Is CS₂ linear or bent?

Let ρ be the departure of the S–C–S angle of CS₂ from 180°, in radians, and model the bend as motion in a whole plane with radius ρ. In cm⁻¹,

H = −2.7∇² + V, V = 14630ρ² + 1923ρ⁴.

V was fitted to CCSD(T)/def2-TZVPP energies along a relaxed scan to ρ = 0.8 (rms error 1 cm⁻¹), and K = 2.7 comes from the mass-weighted length of that path's inner part; the rounded numbers define H. Its levels E(n, ℓ) have n radial nodes and angular momentum ℓ. Bound γ = 1 − 4[E(0,1) − E(0,0)]/[E(1,0) − E(0,0)], which is −1 for a harmonic linear molecule and +1 for a rigidly bent one. All claims are about this model, not about experiment.

Bounds, including derived ones, are rounded outwards (lower ones down, upper ones up). Slacks come from the printed numbers.

V is lowest at 180°, with harmonic quantum 2√(2.7·14630) = 397.5. Put t = ρ². The uncertainty relation in sector ℓ is ⟨−∇²⟩⟨t⟩ ≥ (ℓ + 1)², so a line under V(t) gives a bound. V exceeds its tangent at t = b by 1923(t − b)². For ℓ = 0, b = 0.01 gives −0.192 + 2√(2.7·14668.46), so E(0,0) ≥ 397.82. For ℓ = 1, b = 0.03 gives −1.731 + 4√(2.7·14745.38), so E(0,1) ≥ 796.39. For ℓ = 2, b = 0.04 gives −3.08 + 6√(2.7·14783.84), so E(0,2) ≥ 1195.6.

From above, the radial function ρ^p exp(−kt) has ⟨tʲ⟩ = (p + 1)…(p + j)/(2k)ʲ and kinetic energy 2Kk(1 + ℓ²/p), or 2Kk at ℓ = 0. For ℓ = 0, p = 0 and k = 36.9 give kinetic energy 199.26000 and ⟨V⟩ = 198.23848 + 0.70615, so E(0,0) ≤ 398.2047. For ℓ = 1, p = 1 and k = 37 give kinetic energy 399.60000 and ⟨V⟩ = 395.40541 + 2.10701, so E(0,1) ≤ 797.1125. For ℓ = 2, p = 2 and k = 37.1 give kinetic energy 601.02000 and ⟨V⟩ = 591.50943 + 4.19134, so E(0,2) ≤ 1196.7208.

Barta's bound, the least local energy Hψ/ψ of a nodeless radial function, can follow the shape of V. The function exp(−38.297t)(1 + 1.72t)^0.83 has local energy

(398.19 + 1371.8t + 1015.66t² + 3035.66t³ + 5689t⁴)/(1 + 1.72t)²,

which dips to 398.1895 at t = 0 and 398.1885 at t = 0.025. The table gives its minimum, checked by Sturm's theorem, and each bound's slack, which is its distance to the opposite bound in the last row of the final table, relative to the zero-point energy 398.2.

ℓ | Barta's function | bound | slack | slack of the tangent | slack from above
0 | exp(−38.297t)(1 + 1.72t)^0.83 | 398.188 | 0.0041% | 0.096% | 0.00014%
1 | ρ exp(−48.96308t)(1 + 0.201t)^60 | 797.1063 | 0.0013% | 0.18% | 0.00025%
2 | ρ² exp(−40.8408t)(1 + 0.63t)^6.2 | 1196.685 | 0.0084% | 0.28% | 0.00060%

E(1,0) has a node, so Barta's bound does not reach it. Write V = −6.247827 + 14849.222ρ² + 1923(ρ² − 0.057)², and replace the square of R = ρ² − 0.057 by RPR ≤ R², where P projects on N states of the oscillator in front, as Bazley and Fox do. That lowers every level and leaves a finite matrix. With Ritz values from above, in N + 1 states:

N | E(0,0) | E(0,1) | E(0,2) | E(1,0) | γ | time
1 | [397.85, 398.21] | [796.41, 797.12] | [1195.6, 1196.8] | [1195.4, 1197.5] | [−1.004, −0.991] | 10 ms
2 | [398.20412, 398.20414] | [797.11149, 797.11150] | [1196.7184, 1196.7185] | [1196.0, 1197.5] | [−1.0001, −0.9962] | 10 ms
3 | [398.20413, 398.20414] | [797.11149, 797.11150] | [1196.7184, 1196.7185] | [1197.4198, 1197.4199] | [−0.996495, −0.996493] | 10 ms

So in this model CS₂ is close to the linear limit. E(1,0) − E(0,2), which is zero for an oscillator, lies in [0.70130, 0.70150]; first order in 1923ρ⁴ gives 2·1923·2.7/14630 = 0.710.

Gaps and ratios use the printed bounds unless stated. Intermediate decimals and uncertified values are each rounded from full precision. The verdict uses the row N = 3.